Seven neutrons in the 0g9/2 shell with a schematic force: bounds on the lowest I = 9/2 level

Seven neutrons occupy one j = 9/2 orbit, a finite basis of 10 states. In MeV,
H = −n₀ + n₄ − n₆ − 3 n₈,
where n_J counts the pairs of angular momentum J = 0, 2, …, 8. Bound E, the lowest of the two levels with total spin I = 9/2.

After allowing for any numerical error, bounds are rounded outwards (lower ones down, upper ones up). Gaps and percentages come from the printed numbers.

⟨H⟩ depends only on the mean n_J ≥ 0, so minimizing it under any conditions that every state obeys bounds E from below. There are 7·6/2 = 21 pairs, so E ≥ 21·(−3) = −63. Written as a sum over pairs, I² fixes X = 6 n₂ + 20 n₄ + 42 n₆ + 72 n₈ at I(I + 1) + 7·5·j(j + 1) = 99/4 + 3465/4 = 891. These sum rules give −45.75, at n₀ = 69/8 and n₈ = 99/8.

The square of the rank-k multipole operator (k = 2, …, 9) can't be negative. Recoupled into pairs, it is G_k = 7 + 2 Σ R_k(J) n_J ≥ 0, with R_k(J) = −10{9/2 9/2 J; 9/2 9/2 k} (a 6j symbol). The three holes form pairs too. In a channel of w = 2J + 1 states, reordering the operators counts h_J = n_J + w(1 − 2·7/10) ≥ 0 of them, so n₀ ≥ 2/5, n₂ ≥ 2, n₄ ≥ 18/5, n₆ ≥ 26/5 and n₈ ≥ 34/5. With v particles unpaired (the seniority), the quasi-spin Casimir gives n₀ = (7 − v)(5 − v)/20. The levels divide into 1 with v = 1 and 1 with v = 3, so n₀ ≤ 6/5.

Of these 14 inequalities the minimum violates eight. Each step imposes the violated one that raises the bound most. Only the closest runners-up are named, and bounds come from the unrounded minima.
1. G₉ = 7 − (4862 n₀ + 2652 n₂ + 612 n₄ + 51 n₆ + n₈)/2431 is −10.3 there. Imposing G₉ ≥ 0 gives E ≥ −31.03, at n₀ ≈ 3.37, n₆ ≈ 12.62 and n₈ ≈ 5.01. In its place, G₃ (which was −22) would give −31.07, n₀ ≤ 6/5 would give −36.30 and n₄ ≥ 18/5 would give −36.55.
2. Imposing n₄ ≥ 18/5 gives E ≥ −28.00, at n₀ ≈ 2.968, n₄ = 18/5, n₆ ≈ 7.336 and n₈ ≈ 7.096. In its place, n₀ ≤ 6/5 would give −30.62, n₈ ≥ 34/5 would give −30.63 and G₅ (which was −5.2) would give −30.72.
3. Imposing n₀ ≤ 6/5 gives E ≥ −27.66, at n₀ = 6/5, n₂ ≈ 3.30, n₄ = 18/5, n₆ ≈ 4.32 and n₈ ≈ 8.58. In its place, G₅ (which was −3.9) would give −27.76.
4. G₃ = 7 − (858 n₀ + 299 n₂ − 347 n₄ − 160 n₆ + 420 n₈)/429 is −1.58 there. Imposing G₃ ≥ 0 gives E ≥ −26.84, at n₀ = 6/5, n₂ = 19/7, n₄ = 18/5, n₆ ≈ 5.61 and n₈ ≈ 7.88. In its place, n₆ ≥ 26/5 would give −27.10.
Now all 14 hold, and G₉ is no longer tight. The linear program's multipliers give a certificate, in which no term after the first is negative in this sector. Using Σ n_J = 21,
H = −671/25 + (37/45) h₄ + (32/55) (6/5 − n₀) + (13/25) G₃ − (107/2475) (X − 891) ≥ −671/25.
Leaving out one group at a time, the linear program falls to −28.25 without the hole pairs, to −27.10 without the odd-rank G_k and to −27.08 without seniority, and can spare the even-rank G_k.

Trial states in this sector bound E from above. The one of seniority 1, with n_J ≈ 1.20, 2.25, 4.05, 5.85, 7.65, gives E ≤ −25.94. One of greatest G₂, with n_J ≈ 1.15, 2.17, 4.46, 5.43, 7.78, gives E ≤ −25.47. The best I = 9/2 vector in 7 determinants (20 ms), with n_J ≈ 1.17, 2.31, 3.78, 6.27, 7.48, gives E ≤ −26.07. The best vector's excess of 0.77 MeV over −26.84 comes from the certificate's terms (multiplier times value in the unrounded state), led by (13/25)·1.14 for G₃ (77%), (37/45)·0.183 for h₄ (20%) and (32/55)·0.0327 for (6/5 − n₀) (2%). The other 1% is rounding.

For O of the form a†a†a† (T1) or a†a†a (T2), the three-body terms of O†O + OO† ≥ 0 cancel, which leaves 22 matrix conditions on the n_J, of size ≤ 5. Step 4 violates four, above all T2 at rank 3/2. That one implies −163 n₀ − 70 n₂ + 194 n₄ + 88 n₆ − 110 n₈ ≥ 0, where step 4 has −60, and this cut alone gives −26.63. With all 22, a minimum (uncertified) has n_J ≈ 1.20, 2.55, 3.60, 5.97, 7.68.
conditions | E ≥ | gap | time
sum rules | −45.75 | 492% | <1 ms
linear program | −26.84 | 19% | <1 ms
+ T1 | −26.84 | 19% | 20 ms
+ T2 | −26.61 | 14% | 40 ms
Gaps to the upper bound are shares of the 4 MeV spread of the pair energies. So −26.61 ≤ E ≤ −26.07 MeV, with the lower bound from the T2 row, whose own certificate isn't printed.

Nearby spins have these numbers of levels, two lower bounds and upper bound.
I | levels | linear program | + T1, T2 | E ≤
3/2 | 1 | −25.13 | −24.43 | −21.03
5/2 | 1 | −25.36 | −24.82 | −23.38
7/2 | 1 | −25.68 | −25.21 | −24.98
9/2 | 2 | −26.84 | −26.61 | −26.07
11/2 | 1 | −26.59 | −26.24 | −24.42
13/2 | 1 | −27.18 | −26.82 | −26.37
15/2 | 1 | −27.86 | −27.50 | −25.98
17/2 | 1 | −28.63 | −28.26 | −26.86
A further trial vector, of unrestricted spin, puts the ground state at or below −29.99. Run on all 9 possible spins, listed or not, the linear program proves that it has I = 21/2, the least bound among the rest being −28.63 at I = 17/2.